Two-dimensional H₂⁺ at a bond length of 1 in an elliptical cavity, odd in z: finding a lower bound with a short, complete proof

An electron moves in the xz plane around two fixed nuclei on the z axis: A, of charge 1, at z = −0.5, and B, of charge 1, at z = 0.5. Its distances are a from A and b from B. A hard wall confines it to a + b ≤ 2. E is the lowest level that is odd in z. In atomic units, without the constant Coulomb energy between A and B,
  H = −∇²/2 + V, with V = −1/a − 1/b.
A large variational calculation gives E ≈ 0.65041 (computed). The task is to prove a lower bound without a basis set.

The configurations are |a − b| ≤ 1 ≤ a + b ≤ 2. Let c = (a² + b² − 1)/(2ab), the cosine of the angle between the directions to A and B. Also z = (a² − b²)/2. The lowest state is unique and has no nodes beyond those that its symmetry forces, so it is χ times a function of a and b that is symmetric in a and b, where χ = z. As ∇²χ = 0, ∇²(χf) = χΔf, where Δf = ∇²f + 2∇χ·∇f/χ. Then
  |∇a|² = 1, |∇b|² = 1, ∇a·∇b = c, Δa = 1/(az) + 3/a, Δb = 3/b − 1/(bz).

The local energy of φ = χ exp(−S) is
  W = Hφ/φ = V + ΔS/2 − |∇S|²/2.
For any state ψ of this form, integration by parts gives ⟨ψ|H − W|ψ⟩ = ∫|∇ψ − ψ∇φ/φ|²/2 ≥ 0, so E ≥ inf W (Barta's inequality). Here S must be finite inside the region. It may have cusps, but no kink across a line, which would add a delta function to W. To be checked by hand, the proof must be short, so allow at most 40 terms in the numerator of W minus a constant, as one fraction in a and b. Limits are for ε → 0⁺. Proved bounds are rounded outwards.

A beam search adds simple terms to S one at a time, within that limit, with constants sized from the variational calculation. At each step it keeps up to three forms of S, judged by their gap to the computed E and the length of the numerator, and in all it tries about 13. The steps below retrace the start of the winning form, and show in hindsight that all but the last fall short of the final bound. Each new term is compared with others that are picked afterwards, from those that do clearly worse, or from the best few of those that are too long for the search.

Start with S = α(a + b) + β ln(2 − a − b), for which
  W = α/(2az) − α/(2bz) + (3α − 2)/(2a) + (3α − 2)/(2b) − β/(2az(2 − a − b)) + β/(2bz(2 − a − b)) − 3β/(2a(2 − a − b)) − 3β/(2b(2 − a − b)) − β/(2 − a − b)² − βc/(2 − a − b)² − (α − β/(2 − a − b))² − c(α − β/(2 − a − b))².
A search over simple configurations finds a few that bound inf W from above.
  At a = 0.5, b = 0.5 (between A and B, in the midplane), W is W₁ = 2α − 2β − 4.
  At a = 0.75, b = 0.75 (in the midplane), W is W₂ = −10α²/9 + 40αβ/9 − 40β²/9 + 76α/27 − 272β/27 − 8/3.
So inf W ≤ 20W₁/29 + 9W₂/29 = −10α²/29 + 40αβ/29 − 40β²/29 + 196α/87 − 392β/87 − 104/29 = 122/1305 − 2(15α − 30β − 49)²/1305. Whatever the coefficients, that is at most 0.094.

Some candidates for a term γf, with all the coefficients optimized (computed):
  f | terms in the numerator | best γ | inf W
  1/(a + b) | 45 | −0.41 | 0.27
  (a − b)² | 36 | −0.00050 | −0.01
  ab | 34 | 0.0024 | −0.01
  ln(3 − a − b) | 36 | 1.4 | 0.13
  (a + b)² | 36 | −0.24 | 0.19
Another candidate within the limit, ln(a + b), does better at this step. But the winning form has f = (a + b)², for which Δf = −2a/(bz) + 2b/(az) + 16 + 6a/b + 6b/a + 4c, so that S = α(a + b) + β ln(2 − a − b) + γ(a + b)².
The winning form has one more term, a² + b², which raises inf W to about 0.45 (computed). But no short proof is found beyond this step, so stop here.
This step's optimum has α ≈ 1.57, β ≈ −1.00 and γ ≈ −0.239. To leave room to round the coefficients, aim for E ≥ 0.1. The best bound proved along the way is E ≥ 0.33, with S = 37(a + b)/25 − ln(2 − a − b) − 6(a + b)²/25 + 3(a² + b²)/50, but its proof is not short enough to check by hand.

Round the coefficients to fractions one at a time, optimizing the rest again. Repeat with larger denominators, and keep the shortest proof found. With S = 3(a + b)/2 − ln(2 − a − b) − (a + b)²/5,
  ∂S/∂a = 3/2 − 2(a + b)/5 + 1/(2 − a − b) = (40 − 23a − 23b + 4a² + 8ab + 4b²)/(10(2 − a − b))
  ∂S/∂b = 3/2 − 2(a + b)/5 + 1/(2 − a − b) = (40 − 23a − 23b + 4a² + 8ab + 4b²)/(10(2 − a − b))
  ΔS = 3/(2az) − 3/(2bz) + 2a/(5bz) + 9/(2a) − 2b/(5az) + 9/(2b) − 16/5 − 6a/(5b) − 6b/(5a) − 4c/5 + 1/(az(2 − a − b)) − 1/(bz(2 − a − b)) + 3/(a(2 − a − b)) + 3/(b(2 − a − b)) + 2/(2 − a − b)² + 2c/(2 − a − b)²
Multiply W − 0.1 by D = 200ab(2 − a − b)²(a + b), which is positive, one part at a time:
  D(V − 0.1) = −800a² − 1600ab − 800b² + 800a³ + 2320a²b + 2320ab² + 800b³ − 200a⁴ − 720a³b − 1040a²b² − 720ab³ − 200b⁴ − 20a⁴b − 60a³b² − 60a²b³ − 20ab⁴
  DΔS/2 = −1600 + 1780a + 1780b + 1620a² + 3240ab + 1620b² − 2520a³ − 7560a²b − 7560ab² − 2520b³ + 1090a⁴ + 4360a³b + 6540a²b² + 4360ab³ + 1090b⁴ − 160a⁵ − 800a⁴b − 1600a³b² − 1600a²b³ − 800ab⁴ − 160b⁵
  D|∇S|²/2 = ab(40 − 23a − 23b + 4a² + 8ab + 4b²)²(a + b) + (40 − 23a − 23b + 4a² + 8ab + 4b²)²(a + b)(−1 + a² + b²) + ab(40 − 23a − 23b + 4a² + 8ab + 4b²)²(a + b)
    = −1600a − 1600b + 1840a² + 3680ab + 1840b² + 751a³ + 2253a²b + 2253ab² + 751b³ − 1656a⁴ − 6624a³b − 9936a²b² − 6624ab³ − 1656b⁴ + 833a⁵ + 4165a⁴b + 8330a³b² + 8330a²b³ + 4165ab⁴ + 833b⁵ − 184a⁶ − 1104a⁵b − 2760a⁴b² − 3680a³b³ − 2760a²b⁴ − 1104ab⁵ − 184b⁶ + 16a⁷ + 112a⁶b + 336a⁵b² + 560a⁴b³ + 560a³b⁴ + 336a²b⁵ + 112ab⁶ + 16b⁷
  N = D(W − 0.1) = −1600 + 3380a + 3380b − 1020a² − 2040ab − 1020b² − 2471a³ − 7493a²b − 7493ab² − 2471b³ + 2546a⁴ + 10264a³b + 15436a²b² + 10264ab³ + 2546b⁴ − 993a⁵ − 4985a⁴b − 9990a³b² − 9990a²b³ − 4985ab⁴ − 993b⁵ + 184a⁶ + 1104a⁵b + 2760a⁴b² + 3680a³b³ + 2760a²b⁴ + 1104ab⁵ + 184b⁶ − 16a⁷ − 112a⁶b − 336a⁵b² − 560a⁴b³ − 560a³b⁴ − 336a²b⁵ − 112ab⁶ − 16b⁷
Using the symmetry, put a = 1 + v/2 − w/2 and b = 1 − v/2 − w/2, with 0 ≤ v ≤ 1 and 0 ≤ w ≤ 1. Then
  N = wN₁
  N₁ = 160 − 814w + 1403w² + 10v²w − 854w³ − 5v²w² + 134w⁴ − 40w⁵ + 16w⁶ = 130(1 − 2w)²(1 − w) + (1 − 2w)²(1 − w)²(28 + 3w²) + w(1 − w)(4 + 5v² + 21w² + 4w³) + (1 − w³) + 1 + 5v²w + 4w⁶
In the final forms, every term is a product of squares and of factors that are nonnegative in the allowed ranges, so W ≥ 0.1 everywhere, and E ≥ 0.1.